A one-dimensional cluster A₂B₂ with contact forces

The real line holds two bosons A of mass 9 and two bosons B of mass 2. H = Σpᵢ²/2mᵢ + Σgᵢⱼδ(xᵢ − xⱼ) over six pairs (ħ = 1), where g(AA) = −1, g(AB) = −1 and g(BB) = −2. Is A₂B₂ stable, and where is the bottom E of its spectrum?

Decimal bounds, including those on the margin of stability, are rounded outwards (lower ones down, upper ones up). Percentages come from the printed bounds.

A pair of reduced mass μ has the cusp exp(−κ|x|), with κ = −μg: κ(AA) = 1 × 9/2 = 9/2, κ(AB) = 1 × 18/11 = 18/11 and κ(BB) = 2 × 1 = 2. So A₂ is bound at −½ × 9/2 × 1 = −9/4, AB is bound at −½ × 18/11 × 1 = −9/11 and B₂ is bound at −½ × 2 × 2 = −2.

Hall–Post: the internal kinetic energy is the sum of the pairs' relative ones with weights (mᵢ + mⱼ)/22, and each weight divides that pair's energy. That gives E ≥ −(9/4)/(9/11) − 4 × (9/11)/(1/2) − 2/(2/11) = −893/44 ≥ −20.2955.

Barta: E is at least the least Hψ/ψ of any positive ψ. The product ψ of the six cusps cancels every δ, and decays in each gap at the rate a = Σκ of the pairs spanning it. With vᵢ = −∂ᵢ ln ψ/mᵢ, the four orderings up to reflection have
ordering | a | v | Hψ/ψ = −Σ½mv² | probability
AABB | 171/22, 72/11, 58/11 | −19/22, 3/22, 7/11, 29/11 | −3249/968 − 81/968 − 49/121 − 841/121 = −475/44 | 0.4183
ABAB | 171/22, 215/22, 58/11 | −19/22, −1, 1/2, 29/11 | −3249/968 − 1 − 9/8 − 841/121 = −547/44 | 0.2802
ABBA | 171/22, 215/22, 171/22 | −19/22, −1, 1, 19/22 | −3249/968 − 1 − 1 − 3249/968 = −4217/484 | 0.0950
BAAB | 58/11, 215/22, 58/11 | −29/11, −1/2, 1/2, 29/11 | −841/121 − 9/8 − 9/8 − 841/121 = −7817/484 | 0.2065
The least value, in BAAB, proves E ≥ −7817/484 ≥ −16.1509. The probabilities go as 1/Πa, halved for ABBA and BAAB with no separate mirror image, and averaging with their unrounded values gives E ≤ −12.1618.

The v need not be a gradient. Squaring ∂ᵢ + mᵢvᵢ proves E ≥ −max Σ½mv² whenever the separation speeds of two neighbours, before and after their exchange, add up to at least −2g: 2 for AA, 2 for AB and 4 for BB. The optimum rounds to this, with v reversed and negated in mirror images.
ordering | v | Σ½mv²
AABB | −0.9, 0.1, 0.82, 2.82 | 12.3148
ABAB | −0.96, −0.71, 0.57, 2.5 | 12.36335
ABBA | −1.07, −1, 1, 1.07 | 12.3041
BAAB | −2.25, −0.5, 0.5, 2.25 | 12.375
In AABB, for instance, AA has 2 × 1 = 2, AB has 0.72 + 1.28 = 2 with ABAB and BB has 2 × 2 = 4. Hence E ≥ −12.375.

For an upper bound, let the rate in a gap depend freely on the two groups that it separates: a = 8.3 for A–AB₂, 5.1 for B–A₂B, 6.8 for A₂–B₂ and 9.9 for AB–AB.
ordering | probability | v | Σ½mv² | contacts Σga
AABB | 0.4070 | −83/90, 1/6, 0.85, 2.55 | 11.18 | −8.3 − 6.8 − 10.2 = −25.3
ABAB | 0.2796 | −83/90, −0.8, 8/15, 2.55 | 12.25 | −8.3 − 9.9 − 5.1 = −23.3
ABBA | 0.0859 | −83/90, −0.8, 0.8, 83/90 | 8.934 | −8.3 − 19.8 − 8.3 = −36.4
BAAB | 0.2275 | −2.55, −8/15, 8/15, 2.55 | 15.57 | −5.1 − 9.9 − 5.1 = −20.1
The unrounded entries give E ≤ −12.2286, and sums of 3, 8 and 24 such functions, with identical particles told apart and then symmetrized, give −12.2511, −12.2715 and −12.2784 (0.88 s).

Against E ≤ −12.2784, relative gaps are 65% for Hall–Post, 32% for Barta and 0.53% for the unrounded v, whose bound is −12.3435 (10 ms). Uncertified, the optimum's multipliers (and the trial state) give probability 0.384 (0.393) to AABB, 0.277 (0.279) to ABAB and 0.267 (0.246) to BAAB, the trial state's three likeliest orderings, while ⟨δ⟩ is 5.53 (5.59) for AA, 3.29 (3.27) for AB and 3.00 (2.95) for BB.

The same bound on the fragments gives thresholds of at least −5.0170 for B + A₂B, at least −4.8697 for A + AB₂, −17/4 for A₂ + B₂ and −18/11 for AB + AB. So A₂B₂ is stable, by at least 7.2614, or about 59% of |E|.